Barta's bound for the XXZ model on a polyhedron of 8 triangles and 10 quadrilaterals

For 16 spins 1/2, H = Σ (−SᵢˣSⱼˣ − SᵢʸSⱼʸ + SᵢᶻSⱼᶻ) over 32 bonds: the path 1–2–…–16, 1–10, 1–15, 2–4, 2–16, 3–6, 3–10, 4–16, 5–14, 6–9, 6–10, 7–14, 8–12, 8–13, 9–12, 11–15, 13–15, 14–16. Bound the lowest energy E with total Sᶻ = 0, and the step from E to the lowest energy with Sᶻ = 1.

Bounds are rounded outwards (lower ones down, upper ones up) unless marked “about”. Errors and the step's range come from the printed bounds.

Every exchange element is −1/2, though the graph has odd loops, so E ≥ min Hψ/ψ for any ψ > 0 on the 12,870 configurations with 8 spins down. If a counts antiparallel bonds, ψ = 1 has Hψ/ψ = 8 − a. As a is at most 28 and averages 32×2×8×8/(16×15) = 256/15, −20 ≤ E ≤ −9.066.

Take ψ = tᵃ with t = 1.23. Exchanging an antiparallel bond's spins adds −½t^(the change in a) to the diagonal energy. The worst configuration at each a:
a | configurations | down spins of the worst | Hψ/ψ
28 | 2 | {2,4,6,8,10,12,14,15} | −6 − ½(4t⁻³ + 16t⁻⁴ + 8t⁻⁵) ≥ −11.991
25 | 8 | {2,4,6,8,10,11,14,15} | −4.5 − ½(t³ + 2t⁻¹ + 3t⁻² + 6t⁻³ + 10t⁻⁴ + 3t⁻⁵) ≥ −11.565
24 | 84 | {1,3,4,7,9,11,13,14} | −4 − ½(t + 3 + 3t⁻¹ + 5t⁻² + 5t⁻³ + 6t⁻⁴ + t⁻⁵) ≥ −11.819
23 | 80 | {1,3,5,7,9,11,13,14} | −3.5 − ½(t⁵ + t + 1 + 2t⁻¹ + 6t⁻² + 2t⁻³ + 6t⁻⁴ + 4t⁻⁵) ≥ −11.378
22 | 260 | {2,4,7,9,10,11,13,14} | −3 − ½(6 + 8t⁻¹ + 8t⁻²) ≥ −11.896
21 | 608 | {2,3,4,7,9,11,13,14} | −2.5 − ½(t³ + 3t + 5 + 3t⁻¹ + 4t⁻² + 3t⁻³ + 2t⁻⁴) ≥ −11.560
20 | 1044 | {2,3,5,8,10,11,13,14} | −2 − ½(4t + 10 + 4t⁻¹ + 2t⁻²) ≥ −11.747
19 | 1648 | {1,2,4,5,8,9,11,13} | −1.5 − ½(t³ + 6t² + 2t + 2 + 2t⁻¹ + 3t⁻² + 2t⁻⁴ + t⁻⁵) ≥ −11.619
18 | 2080 | {1,2,4,5,7,8,9,11} | −1 − ½(t⁴ + 7t² + 5 + 2t⁻¹ + 2t⁻² + t⁻³) ≥ −11.683
17 | 1960 | {1,2,3,5,6,8,12,13} | −0.5 − ½(t⁴ + 3t³ + 2t² + 2t + 7 + 2t⁻¹) ≥ −11.492
16 | 1734 | {1,2,4,5,7,8,11,12} | −½(16t²) ≥ −12.104
15 | 1344 | {1,2,4,5,7,8,9,12} | 0.5 − ½(2t⁴ + 2t³ + 8t² + t + 2) ≥ −11.317
14 | 876 | {1,2,4,5,8,9,12,13} | 1 − ½(2t⁵ + 4t³ + 8t²) ≥ −11.589
13 | 592 | {1,2,3,4,8,9,12,13} | 1.5 − ½(3t⁵ + t⁴ + 4t³ + 2t² + 2t + 1) ≥ −10.833
12 | 314 | {1,5,6,7,10,11,14,15} | 2 − ½(4t⁵ + 8t³) ≥ −11.075
11 | 144 | {2,3,4,6…10} | 2.5 − ½(t⁶ + 4t⁴ + 4t² + 2t) ≥ −8.065
10 | 64 | {1,2,3,6…10} | 3 − ½(4t⁶ + 4t⁴ + 2t²) ≥ −10.017
9 | 16 | {1…7,10} | 3.5 − ½(t⁶ + t⁵ + 4t⁴ + 2t³ + t²) ≥ −6.835
8 | 12 | {1…6,9,10} | 4 − ½(4t⁶ + 4t⁴) ≥ −7.504
So E ≥ −12.104. Raising t worsens the row a = 16, and lowering it a = 28. Numerically, those values of a hold 2.6% and 2.4% of the true state's weight.

For comparison, H is half the sum of the stars of 3, 4 and 5 bonds around every site, with the minima −(3 + 2)/4, −(4 + 2)/4 and −(5 + 2)/4, so E ≥ ½(−4×1.25 − 8×1.5 − 4×1.75) = −12.

The eigenvector certifies −10.85258 ≤ E ≤ −10.85257. Barta's and Rayleigh's bounds, each optimized, with parameters counted after symmetry and errors relative to that upper end:
  tᵃ (1 parameter): −12.048 (11%) and −10.728 (1.1%)
  a factor per bond (6 parameters): −11.712 (7.9%) and −10.742 (1.0%)
  + pairs at distance 2 (16 parameters, 0.2 s): −11.582 (6.7%) and −10.815 (0.35%)
  + all pairs (22 parameters, 0.2 s): −11.408 (5.1%) and −10.823 (0.27%)
Rayleigh's best t is about 1.297, and at its unrounded value Barta's bound is about −14.1.

With 7 spins down, such functions give [−10.996, −10.511]. So by them alone the step lies between −10.996 + 10.823 = −0.173 and −10.511 + 11.408 = 0.897, which doesn't even show its sign. That sector's eigenvector certifies [−10.53081, −10.53080], and the two eigenvectors narrow the difference to [0.32176, 0.32178].